Ground-state bootstrap of an anharmonic well in a magnetic field

A spinless particle of unit mass and charge moves in ℝ³, with ħ = 1, in a uniform field B = 0.5 along z. H = ½(p − A)² + V, with A = ½B(−y, x, 0) and
  V = (x² + y² + z²) + 0.5(x² + y² + z²)² + 0.5(x²y² + x²z² + y²z²) + 2x.
Bound the ground energy E₀ on both sides.

Bounds, including those on V and trial energies, are rounded outwards (lower ones down, upper ones up). Widths and growth factors come from the printed numbers, and keep two significant digits.

Expanded,
  H = 0.5p_x² + 0.5p_y² + 0.5p_z² − 0.25xp_y + 0.25yp_x + 0.5x⁴ + 1.5x²y² + 1.5x²z² + 0.5y⁴ + 1.5y²z² + 0.5z⁴ + 1.03125x² + 1.03125y² + z² + 2x.
Means are averaged over the symmetries z → −z; y → −y with complex conjugation. The equations of motion are
  i[H, x] = p_x + 0.25y
  i[H, y] = p_y − 0.25x
  i[H, z] = p_z
  i[H, p_x] = 0.25p_y − 2x³ − 3xy² − 3xz² − 2.0625x − 2
  i[H, p_y] = −0.25p_x − 3x²y − 2y³ − 3yz² − 2.0625y
  i[H, p_z] = −3x²z − 3y²z − 2z³ − 2z
and stationarity gives
  O = y: ⟨p_y⟩ − 0.25⟨x⟩ = 0
  O = p_x: (4⟨p_y⟩ − 32⟨x³⟩ − 48⟨xy²⟩ − 48⟨xz²⟩ − 33⟨x⟩ − 32)/16 = 0
  O = xy: ⟨xp_y⟩ + ⟨yp_x⟩ − 0.25⟨x²⟩ + 0.25⟨y²⟩ = 0
  O = xp_x: (16⟨p_x²⟩ + 4⟨xp_y⟩ + 4⟨yp_x⟩ − 32⟨x⁴⟩ − 48⟨x²y²⟩ − 48⟨x²z²⟩ − 33⟨x²⟩ − 32⟨x⟩)/16 = 0
  O = yp_y: (16⟨p_y²⟩ − 4⟨xp_y⟩ − 4⟨yp_x⟩ − 48⟨x²y²⟩ − 32⟨y⁴⟩ − 48⟨y²z²⟩ − 33⟨y²⟩)/16 = 0
No operator lowers the ground energy, so ⟨O†[H, O]⟩ ≥ 0:
  O = x − iy: −⟨xp_y⟩ + ⟨yp_x⟩ + 0.25⟨x²⟩ + 0.25⟨y²⟩ + 1 ≥ 0
  O = p_x + ip_y: (−4⟨p_x²⟩ − 4⟨p_y²⟩ + 32⟨x³p_y⟩ − 48⟨x²yp_x⟩ + 48⟨xy²p_y⟩ + 48⟨xz²p_y⟩ − 32⟨y³p_x⟩ − 48⟨yz²p_x⟩ + 33⟨xp_y⟩ − 33⟨yp_x⟩ + 32⟨p_y⟩ + 72⟨x²⟩ + 72⟨y²⟩ + 48⟨z²⟩ + 33)/16 ≥ 0
  O = p_x − ip_y: (4⟨p_x²⟩ + 4⟨p_y²⟩ − 32⟨x³p_y⟩ + 48⟨x²yp_x⟩ − 48⟨xy²p_y⟩ − 48⟨xz²p_y⟩ + 32⟨y³p_x⟩ + 48⟨yz²p_x⟩ − 33⟨xp_y⟩ + 33⟨yp_x⟩ − 32⟨p_y⟩ + 72⟨x²⟩ + 72⟨y²⟩ + 48⟨z²⟩ + 33)/16 ≥ 0
  O = p_x − ix: (−32⟨p_x²⟩ + 8⟨xp_y⟩ − 8⟨yp_x⟩ − 64⟨x⁴⟩ − 96⟨x²y²⟩ − 96⟨x²z²⟩ + 30⟨x²⟩ + 48⟨y²⟩ + 48⟨z²⟩ − 64⟨x⟩ + 49)/32 ≥ 0
  O = p_z − iz: −⟨p_z²⟩ − 3⟨x²z²⟩ − 3⟨y²z²⟩ − 2⟨z⁴⟩ + 1.5⟨x²⟩ + 1.5⟨y²⟩ + ⟨z²⟩ + 1.5 ≥ 0
Products of x and p are Weyl-ordered.

The lowest Landau level and V ≥ −0.791, which a sum of squares proves, give E₀ ≥ −0.541.

By themselves, squares O†O with O above weight 2 add nothing, since their leading terms can't cancel. They count in the rows that impose both ⟨O†O⟩ ≥ 0 and ⟨O†[H, O]⟩ ≥ 0. The weights are 1 for x, y and z and 2 for each momentum. The table has the least and greatest ⟨H⟩ that the constraints allow, for all O up to a weight, from exactly checked semidefinite duals. The width between them is relative to E₀ − min V ≈ 3.17.

constraints | free moments | lower | upper | width | seconds
squares only | 24 | 2.15 | none | — | 0.03
both, weight 2 | 23 | 2.15 | 2.74 | 0.19 | 0.06
both, weight 3 | 63 | 2.3750 | 2.390 | 0.0047 | 0.3
both, weight 4 | 131 | 2.3767090 | 2.376793 | 2.6×10⁻⁵ | 4
both, weight 5 | 261 | 2.37671350 | 2.37671354 | 1.3×10⁻⁸ | 41

A trial state with 24 oscillator states a mode gives E₀ ≤ 2.37671352. With constraints left out at weight 3, each bound's distance from the opposite end of the best interval, [2.37671350, 2.37671352], grows by the factor in brackets:

restriction | lower | upper
momenta appear in no product | 2.3687 (×4.7) | 2.69 (×24)
no O above weight 2 mixes variables | 2.301 (×44) | 2.51 (×10)
⟨O†[H, O]⟩ ≥ 0 only to weight 2, stationarity kept | 2.15 (×130) | 2.74 (×27)
⟨O†O⟩ only to weight 2 | 2.15 (×130) | 2.71 (×25)

With ⟨H⟩ at most the trial state's energy, the constraints bound other means, beside uncertified values.

mean of | certified at weight 3 | an optimum with squares only
L = xp_y − yp_x | [0.0422, 0.0441] | 0.037
x² + y² | [0.6080, 0.6117] | 0.63
x | [−0.4156, −0.4125] | −0.38
x² − y² | [0.1618, 0.1664] | 0.13
(x² + y²)² | [0.6696, 0.6785] | 0.67

The trial states (x + iy)ᵐ exp(−(x² + y²)/4v − z²/0.88) have energies
  m = 0: 0.25/v + 47343/55000 + 2.7225v + 4.5v² ≤ 2.812 at v = 0.23
  m = 1: 0.5/v + 33593/55000 + 5.445v + 13.5v² ≤ 4.731 at v = 0.21
At B = 0, weight 3 and a trial state put the ground energy in [2.3612, 2.3631], so the diamagnetic shift is in [0.01361, 0.01552]. In other fields, at weight 3:

B | E₀ | ⟨xp_y − yp_x⟩
0.25 | [2.364, 2.380] | [0.0192, 0.0242]
0.75 | [2.392, 2.406] | [0.0630, 0.0679]
1 | [2.415, 2.430] | [0.0852, 0.0902]